Spectral gap of a quantum tree with 14 vertices and 13 wires

The wires are AB, AK, BD, BE, DF, DG, EH, EL, FI, FM, GJ of length 1; AC, GN of length 3. The Hamiltonian is −d²/dx², with ψ continuous and outgoing slopes that add up to zero at each vertex, so λ₁ = 0. Bound the gap λ₂. Then enclose the next levels.

Bounds are rounded outwards (lower ones down, upper ones up). Percentages and ratios come from the printed bounds.

Cutting any wire disconnects the graph, so rearrangement compares it only with an interval of the same length 17 (Nicaise): λ₂ ≥ π²/289 ≥ 0.0341.

From above, take ψ linear on each wire, with A = −7, B = −3, C = −12, D = 3, E = −4, F = 4, G = 7, H = −4, I = 4, J = 7, K = −7, L = −4, M = 4, N = 12.

wire | ℓ | ∫ψ′² | ∫ψ | ∫ψ²
AB | 1 | 16 | −5 | 79/3
AC | 3 | 25/3 | −57/2 | 277
AK | 1 | 0 | −7 | 49
BD | 1 | 36 | 0 | 3
BE | 1 | 1 | −7/2 | 37/3
DF | 1 | 1 | 7/2 | 37/3
DG | 1 | 16 | 5 | 79/3
EH | 1 | 0 | −4 | 16
EL | 1 | 0 | −4 | 16
FI | 1 | 0 | 4 | 16
FM | 1 | 0 | 4 | 16
GJ | 1 | 0 | 7 | 49
GN | 3 | 25/3 | 57/2 | 277
all | 17 | 260/3 | 0 | 2389/3

Its mean is zero, so λ₂ ≤ (260/3)/(2389/3) = 260/2389 ≤ 0.1089.

On all such functions, ∫ψ′² − 0.108∫ψ² has the diagonal (2.153, 2.892, 0.2253, 2.892, 2.892, 2.892, 2.153, 0.964, 0.964, 0.964, 0.964, 0.964, 0.964, 0.2253) and the off-diagonals −1.018 for ℓ = 1 and −0.3873 for ℓ = 3. Of its pivots 2.15, 2.41, 0.142, 2.42, 2.33, 2.45, 1.63, 0.509, 0.515, 0.290, −0.295, 0.735, 0.257, 0.00011, one is negative, so these functions' gap exceeds 0.108. The rest of a general ψ vanishes at the vertices, adds its energy without a cross term, and costs at least π²/9. By Cauchy–Schwarz, 1/λ₂ ≤ 1/0.108 + 9/π², so λ₂ ≥ 0.09831. Dividing the wires into equal elements, the same two arguments give:

length | nodes | lower | upper | width/upper | time
1 | 18 | 0.1016 | 0.1028 | 1.2% | 2 ms
1/2 | 35 | 0.10183 | 0.10211 | 0.27% | 2 ms
1/4 | 69 | 0.101872 | 0.101939 | 0.066% | 3 ms
1/8 | 137 | 0.101881 | 0.101899 | 0.018% | 10 ms

On a wire of length ℓ, a solution of energy k² is fixed by its end values, which allows an exact count. The number of levels below k² is Σ⌊kℓ/π⌋ plus the number of negative Gaussian pivots of the vertex matrix with diagonal Σ cot kℓ and off-diagonals −1/sin kℓ.

Here every kℓ is below π, so only the pivots count.

k | pivots, A to N | count
0.31919 | 6.76, 7.57, 0.438, 7.60, 7.32, 7.69, 5.12, 1.61, 1.63, 0.930, −0.913, 2.29, 0.831, 4.5×10⁻⁵ | 1
0.3192 | 6.76, 7.57, 0.438, 7.60, 7.32, 7.69, 5.12, 1.61, 1.63, 0.929, −0.913, 2.29, 0.831, −7.7×10⁻⁵ | 2

The count alone gives 0.1018822 ≤ λ₂ ≤ 0.1018887, and its lower bound is 3.0 times the first one.

The same count encloses the next levels, here beside Friedlander's lower bound (nπ/34)² and the levels ((n − 1)π/17)² of an interval, which are no bound in general.

n | Friedlander | interval | lower | upper
3 | 0.0768 | 0.137 | 0.2151 | 0.2152
4 | 0.136 | 0.307 | 0.2774 | 0.2775
5 | 0.213 | 0.546 | 0.6790 | 0.6791
6 | 0.307 | 0.854 | 0.7369 | 0.7370
7 | 0.418 | 1.23 | 1.799 | 1.800
8 | 0.546 | 1.67 | 2.467 | 2.468
9 | 0.691 | 2.19 | 2.467 | 2.468
10 | 0.853 | 2.77 | 2.467 | 2.468
11 | 1.03 | 3.42 | 2.467 | 2.468
12 | 1.22 | 4.13 | 3.240 | 3.241